A strict-correlation bound on the ground state of three electrons hopping on 8 sites of a square lattice

A finite lattice model has three spin-polarized electrons, at most one per site. The sites are A (0,0), B (1,0), C (2,0), D (3,0), E (0,1), F (2,1), G (3,1), H (3,2):

  A B C D
  E   F G
        H

The softened Coulomb pair energy 180/(r + 2) is rounded to w = 60, 53, 45, 42, 37, 36, 35, 32 at squared distances r² = 1, 2, 4, 5, 8, 9, 10, 13. A neutralizing background, −(3/8)Σ_j w_ij, gives the rounded site energies v = A −116, B −131, C −136, D −125, E −115, F −137, G −130, H −114. With n_i counting the particles on site i, the Hamiltonian is Ĥ = T + Σ v_i n_i + W, where W is the total repulsion and T hops with amplitude −t = −15 along the bonds AB, AE, BC, CD, CF, DG, FG, GH. E₀ is its lowest eigenvalue.

Bounds are rounded outwards (lower ones down, upper ones up). Gaps come from the printed numbers.

The pair energies are
   B  C  D  E  F  G  H
A 60 45 36 60 42 35 32
B    60 45 53 53 42 37
C       60 42 60 53 42
D          35 53 60 45
E             45 36 35
F                60 53
G                   60

Upper bounds. Without hopping, the best configuration (list of occupied sites) is CEG, with repulsion 42 + 53 + 36 = 131 and site energy −381, so E₀ ≤ −250. A trial vector from diagonalizing 56 states gives E₀ ≤ −310.70, with ⟨n⟩ = A 0.52, B 0.28, C 0.58, D 0.18, E 0.35, F 0.19, G 0.56, H 0.34. Gaps are relative to the 60.70 that hopping gains.

Lower bounds. For any potential u, Ĥ = (T + Σ (v_i + u_i) n_i) + (W − Σ u_i n_i). The first part describes free fermions, and is at least the sum of its lowest filled levels, which are rounded down here. The second is classical, and is at least its minimum over the 56 configurations.
1. Take u = 0. The filled levels sum to −166.09 − 147.77 − 134.66 = −448.52. The classical minimum is 113, at ADH. So E₀ ≥ −335.52 (gap 41%).
2. Take u = −v, which leaves bare hopping. The filled levels sum to −34.09 − 22.39 − 11.71 = −68.19. The classical minimum is 131 − 381 = −250, at CEG. So E₀ ≥ −318.19 (gap 12%).
3. Take the mean field of the trial occupations, Σ_{j≠i} w_ij ⟨n_j⟩, rounded and shifted: u = (0, 30, 12, 28, 8, 39, 7, 6). The filled levels sum to −147.41 − 135.06 − 127.71 = −410.18. The classical minimum is 151 − 97 = 54, at BDF. So E₀ ≥ −356.18 (gap 75%).
4. Maximize over u, which is Kohn–Sham theory with the strictly correlated functional, and round: u = (2, 20, 20, 10, 0, 24, 16, 2). The filled levels sum to −148.32 − 135.84 − 125.78 = −409.94. The classical minimum is 133 − 38 = 95, at ACG (tied with ACH, ADF, AFG, BDH, BEG, BFG and CEG). So E₀ ≥ −314.94 (gap 7.0%).

Before u is rounded, mixtures of the free ground states and of the classical minima share one density, A 0.50, B 0.31, C 0.54, D 0.22, E 0.39, F 0.20, G 0.52, H 0.32 (uncertified). The determinant of the filled levels is itself a trial state, with energy at most −309.8. The gap of 4.24 has two sources: the trial vector lies 0.63 above step 4's sum of levels and 3.61 above its classical minimum. Eight of the vector's likeliest configurations are
configuration | repulsion W | Σu | W − Σu above its minimum | probability
ACG | 45 + 35 + 53 = 133 | 38 | 0 | 0.170
CEG | 42 + 53 + 36 = 131 | 36 | 0 | 0.114
ACH | 45 + 32 + 42 = 119 | 24 | 0 | 0.090
CEH | 42 + 42 + 35 = 119 | 22 | 2 | 0.053
BCG | 60 + 42 + 53 = 155 | 56 | 4 | 0.042
BEG | 53 + 42 + 36 = 131 | 36 | 0 | 0.041
AFG | 42 + 35 + 60 = 137 | 42 | 0 | 0.039
ABG | 60 + 35 + 42 = 137 | 38 | 4 | 0.037

Changing the hopping, with u optimized anew and each gap relative to that hopping's gain:
t | E₀ ≥, with u = 0 | E₀ ≥, best u | E₀ ≤ | gap
1 | −291.3 | −252.69 | −251.51 | 78%
3 | −294.2 | −260.97 | −258.37 | 31%
10 | −315.8 | −292.28 | −288.37 | 10%
15 | −335.6 | −314.94 | −310.70 | 7.0%
30 | −401.3 | −383.01 | −378.42 | 3.6%
100 | −717.9 | −701.10 | −696.17 | 1.1%